Ground state of a quantum tree with three Dirichlet ends

The wires are AB, BD, CF, DE, DG, FI, GH, CO, FO, GO of length 1; BC of length 2. On each, the Hamiltonian is −d²/dx². At an end marked O, ψ = 0. At the vertices A to I, ψ is continuous and its outgoing slopes add up to zero. Bound the lowest level λ₁.

Bounds are rounded outwards (lower ones down, upper ones up), and the tabulated energies are rounded up. Gaps come from the printed bounds.

The total length is 12, and cutting AB, DE, FI or GH would isolate a part from O, so rearrangement onto an interval with one free end gives λ₁ ≥ π²/576 ≥ 0.0171.

The torsion function w solves −w″ = 1. Its vertex values, named after the vertices, obey Σ(own − neighbour's)/ℓ = Σℓ/2, summed over a vertex's wires, of lengths ℓ:

2A − 2B = 1
−2A + 5B − C − 2D = 4
−B + 5C − 2F = 4
−2B + 6D − 2E − 2G = 3
−2D + 2E = 1
−2C + 6F − 2I = 3
−2D + 6G − 2H = 3
−2G + 2H = 1
−2F + 2I = 1

So (A, B, C, D, E, F, G, H, I) = (269, 252, 114, 236, 253, 91, 152, 169, 108)/34.

wire | ℓ | w, with x from the first end | maximum | ∫w | ∫w²
AB | 1 | 269/34 − x²/2 | 269/34 at A | 7.75 | 60.009
BC | 2 | 126/17 − 35x/34 − x²/2 | 126/17 at B | 11.43 | 68.128
BD | 1 | 126/17 + x/34 − x²/2 | 7.412 at x = 1/34 | 7.26 | 52.725
CF | 1 | 57/17 − 3x/17 − x²/2 | 57/17 at C | 3.10 | 9.637
DE | 1 | 118/17 + x − x²/2 | 253/34 at E | 7.27 | 52.941
DG | 1 | 118/17 − 67x/34 − x²/2 | 118/17 at D | 5.79 | 34.025
FI | 1 | 91/34 + x − x²/2 | 54/17 at I | 3.01 | 9.081
GH | 1 | 76/17 + x − x²/2 | 169/34 at H | 4.80 | 23.100
CO | 1 | 57/17 − 97x/34 − x²/2 | 57/17 at C | 1.76 | 4.035
FO | 1 | 91/34 − 37x/17 − x²/2 | 91/34 at F | 1.42 | 2.619
GO | 1 | 76/17 − 135x/34 − x²/2 | 76/17 at G | 2.32 | 7.043

For a positive function, the least value of −w″/w is a lower bound (Barta), so λ₁ ≥ 1/max w ≥ 0.1263. As a trial state, w gives λ₁ ≤ ∫w/∫w² ≈ 55.91/323.3, at most 0.1730.

A bound on λ₂ comes from the trace of the Green function. Between vertices it is the inverse R of the conductance matrix, and 17R has the lower triangle

A: 41
B: 24 24
C: 6 6 10
D: 16 16 4 22
E: 16 16 4 22 39
F: 3 3 5 2 2 11
G: 8 8 2 11 11 1 14
H: 8 8 2 11 11 1 14 31
I: 3 3 5 2 2 11 1 1 28

Setting ψ = 0 at all vertices lowers no level, and reduces Σ1/λₙ by T = Σℓ(Rᵤᵤ + Rᵤᵥ + Rᵥᵥ)/3 = (89 + 80 + 62 + 26 + 83 + 47 + 50 + 59 + 10 + 11 + 14)/51 = 177/17. It leaves the lowest levels π²/4 and π². So 1/λ₁ ≤ T + 4/π², or λ₁ ≥ 0.09244, and 1/λ₂ ≤ T + 5/π² − 1/0.1730, or λ₂ ≥ 0.194.

With more digits, the energy of w is 55.912/323.34 ≈ 0.17292, and its variance is 12/323.34 − 0.17292² ≈ 0.00721. Temple's bound is 0.17292 − 0.00721/(0.194 − 0.17292), which leaves nothing. Each further step solves −v″ = w and replaces w by v. The table gives its energy and variance, and Temple's bound both with λ₂ ≥ 0.194 and with λ₂ ≥ 0.579, which an exact count of levels proves.

step | upper | variance | lower, with 0.194 | with 0.579 | smaller gap/upper | time so far
1 | 0.17292 | 0.00721 | no bound | 0.1551 | 10% | <1 ms
2 | 0.165894 | 0.0002147 | 0.15825 | 0.16537 | 0.32% | 2 ms
3 | 0.1655011 | 1.3×10⁻⁵ | 0.165044 | 0.165469 | 0.019% | 3 ms
4 | 0.1654755 | 8.82×10⁻⁷ | 0.1654445 | 0.1654733 | 0.0013% | 5 ms